Proving the ground-state spin of a dimer of σ-, π- and δ-bonded ions with eight electrons as the crystal field varies

The cluster has eight orbitals and eight electrons, with model parameters in eV:
- ion A: orbitals σ, π, π′ and δ at ε = 0, with σ raised by 1; U = 3, J = 0.7
- ion B: orbitals σ, π, π′ and δ at ε = −2, with σ raised by 1; U = 3, J = 0.7
Each atom has Σ εᵢnᵢ + U Σ nᵢ↑nᵢ↓, plus Kanamori's (U − 5J/2)nᵢnⱼ − 2J Sᵢ·Sⱼ + J(c†ᵢ↑c†ᵢ↓cⱼ↓cⱼ↑ + h.c.) for each pair of its orbitals. The hopping −t Σσ (c†ᵢσ cⱼσ + h.c.) has t = 0.8 for A(σ)–B(σ); t = 0.4 for A(π)–B(π) and A(π′)–B(π′); t = 0.1 for A(δ)–B(δ).

Let H(λ) be this Hamiltonian with λ eV added to the levels of A(π′) and B(π′). E(S) is the finite model's lowest energy with eight electrons and total spin S. Which spin is lowest at each point of 1.5 ≤ λ ≤ 4?

Lower bounds are rounded down, intervals where the spin is proved are rounded inwards, and those that contain a crossing outwards. Percentages come from the printed intervals.

Values on a grid prove nothing in between, but each E is a minimum of functions linear in λ, and so is concave. It therefore lies above the chord through any two lower bounds, between their points, and below the straight line ⟨H(λ)⟩ of any one trial state, whose slope is that state's occupation of the raised orbitals. The lower bounds below come from verified Cholesky factorizations (the numbers of multiplets are 1764 for S = 0 and 2352 for S = 1; 25 s in all), and the lines from the lowest state at each point, rounded upwards.

λ | E(0) ≥ | line above E(0) | E(1) ≥ | line above E(1) | other spins ≥
1.5 | 7.2538 | 4.254 + 2λ | 7.3053 | 4.3055 + 2λ | 7.4100
2.5 | 9.2536 | 4.2546 + 1.9997λ | 9.3052 | 4.3059 + 1.9998λ | 9.4099
2.7 | 9.6536 | 4.2551 + 1.9995λ | 9.7052 | 4.3062 + 1.9997λ | 9.8099
2.8 | 9.8535 | 4.2556 + 1.9993λ | 9.9051 | 4.3065 + 1.9996λ | 10.0099
2.85 | 9.9535 | 4.2559 + 1.9992λ | 9.9702 | 9.8368 + 0.0469λ | 10.1099
3 | 10.2533 | 4.2579 + 1.9985λ | 9.9769 | 9.8484 + 0.0429λ | 10.2862
4 | 10.8161 | 10.6921 + 0.0311λ | 10.0102 | 9.9069 + 0.0259λ | 10.4503

The lines above E(1) from λ = 3 and 4 meet at λ ≈ 3.441, at a height of 9.9960. The nearest rival chord, under the other spins, is at 10.3586 there and clears both ends too, so S = 1 on that whole interval. Between λ = 2.85 and 3, the chord under E(1) minus the line 4.2559 + 1.9992λ above E(0) goes from 0.01658 to −0.2766, which gives S = 0 from 2.85 up to 2.858. Between λ = 3 and 2.85, the chord under E(0) minus the line 9.8484 + 0.0429λ above E(1) goes from 0.2762 to −0.017165, which gives S = 1 from 3 down to 2.859. The points were chosen one at a time, each near the middle of a long stretch that was still open. Using every interval's chords and the lines from its two ends, they decide this much:

point added | proved | share of the range left open
1.5 and 4 | S = 0 on (1.5, 1.55); S = 1 on (3.64, 4) | 84%
3 | S = 0 on (1.5, 1.73); S = 1 on (2.86, 4) | 45%
2.5 | S = 0 on (1.5, 2.57); S = 1 on (2.86, 4) | 12%
2.7 | S = 0 on (1.5, 2.74); S = 1 on (2.86, 4) | 4.8%
2.8 | S = 0 on (1.5, 2.83); S = 1 on (2.86, 4) | 1.2%
2.85 | S = 0 on (1.5, 2.85848); S = 1 on (2.8587, 4) | 0.0088%

The singlet and the triplet cross somewhere in 2.85848 ≤ λ ≤ 2.85870. At λ = 2.85 their lines' slopes are 1.9992 and 0.0469, so raising λ favours the triplet.